A two-dimensional electron and a repulsive charge in a magnetic field and a parabolic dot, with a flux line: moment bounds

In effective atomic units H = ½(p + A)² + 2r² + 1/r in the continuum plane, with A_φ = 1.5r + (1/3)/r and no spin. Enclose E, the lowest level that goes as e^(imφ) with m = 0 and vanishes at the origin.

Bounds are rounded outwards (lower ones down, upper ones up). Gaps and percentages come from the printed numbers.

The radial potential is (1/18)/r² + 1/r + 0.5 + 3.125r². Without the charge, the lowest radial function is g = r^(1/3) exp(−1.25r²), at 23/6. Write E = 23/6 − b. Then b < 0, and g as a trial gives b ≥ −2.00 > −2.5.

The true radial function ψ is positive, so μⱼ = ∫rʲgψ dr are moments of a positive measure. Testing the equation against rʲg gives (b + 2.5j)μⱼ₊₁ = −μⱼ + ½j(j + 2/3)μⱼ₋₁. From μ₀ = 1,
  μ₁ = −1/b
  μ₂ = (−μ₁ + (5/6)μ₀)/(b + 2.5) = (6 + 5b)/[3b(5 + 2b)]
  μ₃ = (−μ₂ + (8/3)μ₁)/(b + 5) = (−46 − 21b)/[3b(5 + 2b)(5 + b)]
  μ₄ = (−μ₃ + (11/2)μ₂)/(b + 7.5) = (422 + 383b + 55b²)/[3b(5 + 2b)(5 + b)(15 + 2b)]
  μ₅ = (−μ₄ + (28/3)μ₃)/(b + 10) = (−20586 − 12545b − 1341b²)/[9b(5 + 2b)(5 + b)(15 + 2b)(10 + b)]
  μ₆ = (−μ₅ + (85/6)μ₄)/(b + 12.5) = (399872 + 386510b + 81987b² + 4675b³)/[9b(5 + 2b)(5 + b)(15 + 2b)(10 + b)(25 + 2b)]

So every Hankel determinant of the moments is positive. Each is cleared of positive factors here, and solved within the interval left so far.
  μ₀μ₂ − μ₁²: −3 + b² > 0, so b ≤ −1.7320.
  μ₁μ₃ − μ₂²: 510 + 255b − 59b² − 25b³ > 0, so b ≥ −1.8254.
  3×3, from μ₀ to μ₄: −65250 + 181125b + 250050b² + 37650b³ − 42920b⁴ − 15818b⁵ − 1400b⁶ > 0, so b ≤ −1.7987.
  3×3, from μ₁ to μ₅: 253831500 + 366340500b + 154463775b² − 15262950b³ − 30992080b⁴ − 9422602b⁵ − 1169170b⁶ − 52200b⁷ > 0, so b ≥ −1.8028.

To illustrate, take b a little off the final result. At b = −1.82, μ₁ to μ₅ are 0.549451, 0.417475, 0.329474, 0.346239 and 0.333600, and the matrix from μ₁ has pivots 0.549, 0.0123 and −0.61. At b = −1.78, μ₁ to μ₄ are 0.561798, 0.377133, 0.348135 and 0.301765, and the matrix from μ₀ has pivots 1.00, 0.0615 and −0.14. So both are excluded.

Exact root isolation continues this, with abs(b) taken at the last upper bound:
last moment | degree in b | b ≥ | b ≤ | gap/abs(b) | seconds
μ₂ | 2 | −2.00 | −1.73 | 0.15 | <0.001
μ₃ | 3 | −1.826 | −1.732 | 0.052 | 0.001
μ₄ | 6 | −1.826 | −1.798 | 0.016 | 0.002
μ₅ | 7 | −1.8028 | −1.7987 | 0.0023 | 0.003
μ₆ | 12 | −1.8028 | −1.8014 | 7.8e-4 | 0.006
μ₇ | 14 | −1.80166 | −1.80141 | 1.4e-4 | 0.007
μ₈ | 20 | −1.801660 | −1.801580 | 4.4e-5 | 0.01
μ₉ | 22 | −1.801598 | −1.801580 | 1.0e-5 | 0.02
μ₁₀ | 30 | −1.8015971 | −1.8015918 | 2.9e-6 | 0.04
μ₁₁ | 33 | −1.8015930 | −1.8015918 | 6.7e-7 | 0.05
So 5.6349251 ≤ E ≤ 5.6349264. First-order theory gives b ≈ −√2.5·Γ(5/6)/Γ(4/3) ≈ −1.999, which overstates the repulsion by 11%.